A correlation in the hard-core lattice gas on the stacked Lieb lattice with two types of bond

The infinite stacked Lieb lattice has sites A, B and C in each cell (x,y,z). With a bare letter meaning cell 0, the bonds of type 1 are the translates of A–A(0,0,1), A–B, A–B(−1,0,0), A–C and A–C(0,−1,0); those of type 2 are the translates of B–B(0,0,1) and C–C(0,0,1). Each site holds n = 0 or 1 particles. The Boltzmann weight has a factor (1 − nᵢnⱼ) for each bond of type 1, (4/3)^(nᵢnⱼ) for each bond of type 2 and (1/3)^nᵢ for each site. Bound ⟨nᵢnⱼ⟩ on sites C and C(0,0,1), averaged over the lattice's symmetries, in any periodic Gibbs state.

Bounds are rounded outwards (lower ones down, upper ones up), and the gaps between them come from the printed numbers.

Averaging over lattice symmetries keeps a state Gibbs. In a Gibbs state any finite set of free sites has Boltzmann probabilities given its boundary (the Dobrushin–Lanford–Ruelle equations), but the boundary's distribution is unknown. So any quantity's average lies between its least and greatest conditional mean, and terms that average to zero by symmetry may be added to it first. The tables give these conditional means, with one boundary state for each distinct row of means, and in each ⟨X⟩ is the wanted average. Boundary states that break an exclusion, or leave the free sites no allowed state, cannot occur and are left out.

Let site 0 = B be free, with the boundary 1 = A, 2 = A(1,0,0), 3 = B(0,0,1), 4 = B(0,0,−1). Take X = (n₀n₃ + n₀n₄)/2, Y = n₀ and V = (n₃ + n₄)/2. By symmetry ⟨Y⟩ = ⟨V⟩.
boundary | odds 0:1 | X | Y | V | X + (11/26)(Y − V)
0000 | 3:1 | 0 | 1/4 | 0 | 0.106
0001 | 9:4 | 2/13 | 4/13 | 1/2 | 0.072
0011 | 27:16 | 16/43 | 16/43 | 1 | 119/1118
0100 | 1:0 | 0 | 0 | 0 | 0
0101 | 1:0 | 0 | 0 | 1/2 | −0.212
0111 | 1:0 | 0 | 0 | 1 | −0.423
X is least at 0000, 0100 and two other rows, so ⟨X⟩ ≥ 0. X + (11/26)(Y − V) is greatest at 0011, so ⟨X⟩ ≤ 119/1118.

Let sites 0 = B and 1 = B(0,0,1) be free, with the boundary 2 = A, 3 = A(1,0,0), 4 = B(0,0,−1), 5 = A(0,0,1), 6 = A(1,0,1), 7 = B(0,0,2). Take X = n₀n₁ and Y = (n₀n₄ + n₁n₇)/2. By symmetry ⟨X⟩ = ⟨Y⟩.
boundary | odds 00:01:10:11 | X | Y | X − (X − Y) | X + (1/7)(X − Y)
000000 | 27:9:9:4 | 4/49 | 0 | 0 | 32/343
000001 | 81:36:27:16 | 1/10 | 13/80 | 0.163 | 0.091
000010 | 3:0:1:0 | 0 | 0 | 0 | 0
001001 | 243:108:108:64 | 64/523 | 172/523 | 0.329 | 0.093
001010 | 9:0:4:0 | 0 | 2/13 | 0.154 | −0.022
X − (X − Y) is least at 000000 and 000010, so ⟨X⟩ ≥ 0. X + (1/7)(X − Y) is greatest at 000000, so ⟨X⟩ ≤ 32/343.

Using every such identity gives a linear program for the boundary states' probabilities. Each row below adds one set of free sites, which replaces any that it contains. Gaps are relative to |⟨nᵢnⱼ⟩|, which is 0.0645 at the last row's midpoint.
region added | unknowns | ⟨nᵢnⱼ⟩ ≥ | ⟨nᵢnⱼ⟩ ≤ | gap | time
each single site | 27 | 0.000 | 0.106 | 164% | 0.02 s
B, B(0,0,1) | 32 | 0.024 | 0.094 | 109% | 0.02 s
B(−1,0,0), A | 86 | 0.059 | 0.079 | 31% | 0.03 s
A, A(0,0,1) | 209 | 0.060 | 0.074 | 22% | 0.07 s
B, B(0,0,1), B(0,0,2) | 232 | 0.062 | 0.074 | 19% | 0.08 s
B(−1,0,−1), B(−1,0,0), A | 376 | 0.0623 | 0.0669 | 7.1% | 0.2 s
B, B(0,0,1), B(0,0,2), B(0,0,3) | 417 | 0.0624 | 0.0669 | 7.0% | 0.2 s
B, B(0,0,1), B(0,0,2), B(0,0,3), B(0,0,4) | 540 | 0.0625 | 0.0669 | 6.8% | 0.5 s
B(−1,0,−1), B(0,0,−1), B(−1,0,0), A, B, B(−1,0,1), B(0,0,1) | 1,668 | 0.0627 | 0.0662 | 5.4% | 8 s

In row 3, the range is [0.000, 0.123] from one region and its own symmetries alone, [0.024, 0.089] with identities between single sites and [0.054, 0.081] with those between pairs. The largest shifts, in total variation, that each neighbour alone can cause in a site's distribution sum to as much as 6×1/4 = 1.50, so Dobrushin's criterion does not apply. With the weight (4/3)^(nᵢnⱼ) changed to w^(nᵢnⱼ), row 3 gives [0.045, 0.059] at w = 11/10, [0.051, 0.067] at w = 6/5, [0.082, 0.113] at w = 5/3 and [0.173, 0.229] at w = 5/2.